Partition function of an Ising spin glass on a 3×4 patch of the triangular lattice

Spins σ = ±1 on sites a to l have H = −ΣJσσ′ over 23 bonds.
J = 1: ae, bc, cd, cg, gh, hl
J = −1: ab, af, bf, bg, ch, dh, ei, fj, fk, gl, jk
J = 3: ef, ej, fg, gk
J = −3: ij, kl
Bound ln Z at kT = 2.

Bounds are rounded outwards (lower ones down, upper ones up), and the gaps between them come from the printed numbers.

As a trial state, keep only the tree ab, bc, bf, ch, dh, ef, ej, fg, gk, ij, kl. Correlations multiply along it, with t₁ = tanh(1/2) = 0.4621 and t₃ = tanh(3/2) = 0.9051, so the other bonds' J⟨σσ⟩ are: ae via bf, t₁²t₃; af via b, −t₁²; bg via f, t₁t₃; cd via h, t₁²; cg via bf, −t₁²t₃; ei via j, t₃²; fj via e, −t₃²; fk via g, −t₃²; gh via fbc, t₁³t₃; gl via k, t₃²; hl via cbfgk, −t₁³t₃³; jk via efg, −t₃⁴. Gibbs–Bogoliubov adds (t₁t₃ + t₁³t₃ − t₃⁴ − t₁³t₃³)/T to 12 ln 2 + 5 ln cosh(1/2) + 6 ln cosh(3/2), so ln Z ≥ 13.932. Retuning the tree's correlations gives 14.170, with ch moving most, to −0.69.

If a random tree contains each bond with probability ρ, then H is the mean of tree models with couplings J/ρ, and convexity bounds ln Z from above. With the three trees
af, bc, cd, ch, ei, ej, fj, gh, gk, jk, kl
ab, bg, cg, dh, ef, ej, fg, gk, gl, hl, ij
ae, bf, cd, cg, ef, ej, fg, fk, hl, ij, kl
equally likely, ln Z ≤ 12 ln 2 + (17/3) ln cosh(3/2) + 2 ln cosh(3/4) + (10/3) ln cosh(9/4) ≤ 18.909. Weighting all spanning trees by Π|J| makes ρ = |J| times the effective resistance: it runs from about 0.27 on fk to about 0.79 on ij. The unrounded values give 18.933.

Any n sites can hold Σρ ≤ n − 1, and within that limit the best ρ evens out |J|/ρ. Taking the densest part each time, and then contracting it, gives the bonds among e, f, g, i, j, k, l, with Σ|J| = 23 for six tree bonds; then ab, ae, af, bc, bf, bg, cg, ch, gh, hl, with Σ|J| = 10 for four tree bonds; then cd, dh, with Σ|J| = 2 for one tree bond. So ln Z ≤ 12 ln 2 + 6 ln cosh(23/12) + 4 ln cosh(5/4) + ln cosh(1) ≤ 18.765, whatever the signs.

Splitting Z by the relative signs of some spins merges them into one, which feels the sum of their fields. Each line bounds one branch's ln Z with its own best ρ, after any constant ΣJσσ′/T among the merged spins.
e = f: field −b + 3g − i + 2j − k; 3/2 + 11 ln 2 + 3 ln cosh(11/6) + 2 ln cosh(7/4) + 3 ln cosh(7/6) + ln cosh(1) + ln cosh(1/2) ≤ 17.047
e = −f: field 2a + b − 3g − i + 4j + k; −3/2 + 11 ln 2 + 5 ln cosh(2) + 4 ln cosh(5/4) + ln cosh(1) ≤ 15.727
e = f = k: field −b + 6g − i + j − 3l; 1 + 10 ln 2 + ln cosh(3) + ln cosh(2) + ln cosh(3/2) + 3 ln cosh(7/6) + 2 ln cosh(1) + ln cosh(1/2) ≤ 15.1072
e = f = −k: field −b − i + 3j + 3l; 2 + 10 ln 2 + 2 ln cosh(7/4) + ln cosh(3/2) + 5 ln cosh(1) + ln cosh(1/2) ≤ 14.2492
e = −f = k: field 2a + b − i + 3j − 3l; −1 + 10 ln 2 + 2 ln cosh(7/4) + ln cosh(3/2) + 5 ln cosh(11/10) + ln cosh(1) ≤ 11.9536
e = −f = −k: field 2a + b − 6g − i + 5j + 3l; −2 + 10 ln 2 + ln cosh(3) + ln cosh(5/2) + 2 ln cosh(2) + 4 ln cosh(5/4) + ln cosh(1) ≤ 14.6812
The table sums Z over these branches and those of further splits, giving each its own retuned tree for the lower bound. The spins are picked greedily for the upper bound, in an untimed search. Gaps are relative to ln Z − 12 ln 2, which by enumeration is 6.210.
spins merged | ln Z ≥ | ln Z ≤ | gap | time
ef | 14.267 | 17.284 | 49% | 0.1 s
efk | 14.362 | 15.859 | 24% | 0.1 s
efkh | 14.423 | 15.578 | 19% | 0.3 s
efkhc | 14.503 | 14.783 | 4.5% | 0.4 s
efkhcb | 14.519 | 14.646 | 2.0% | 0.7 s
efkhcbg | 14.522 | 14.544 | 0.35% | 1 s
efkhcbgi | 14.528 | 14.529 | 0.016% | 0.2 s

Of twelve rings of 3 bonds, abf, aef, bcg, cgh, efj, fgk, fjk and ghl are frustrated; of 13 rings of 4 bonds, abgf, bcgf, bfkg, cdhg, efji, fglk and ghlk are frustrated. Enumeration gives the levels −23 (×4), −21 (×16), −19 (×30), −17 (×68), … and ln Z = 14.528. Bethe's choice ρ = 1 gives 15.492, which the bounds already show to be too high. At other temperatures, without branching, ln Z is bounded as follows.
T | tree ≥ | exact | reweighted ≤
8 | 8.77 | 8.85 | 9.21
4 | 10.06 | 10.27 | 11.59
1 | 24.71 | 24.93 | 35.75
1/2 | 47.42 | 47.46 | 70.70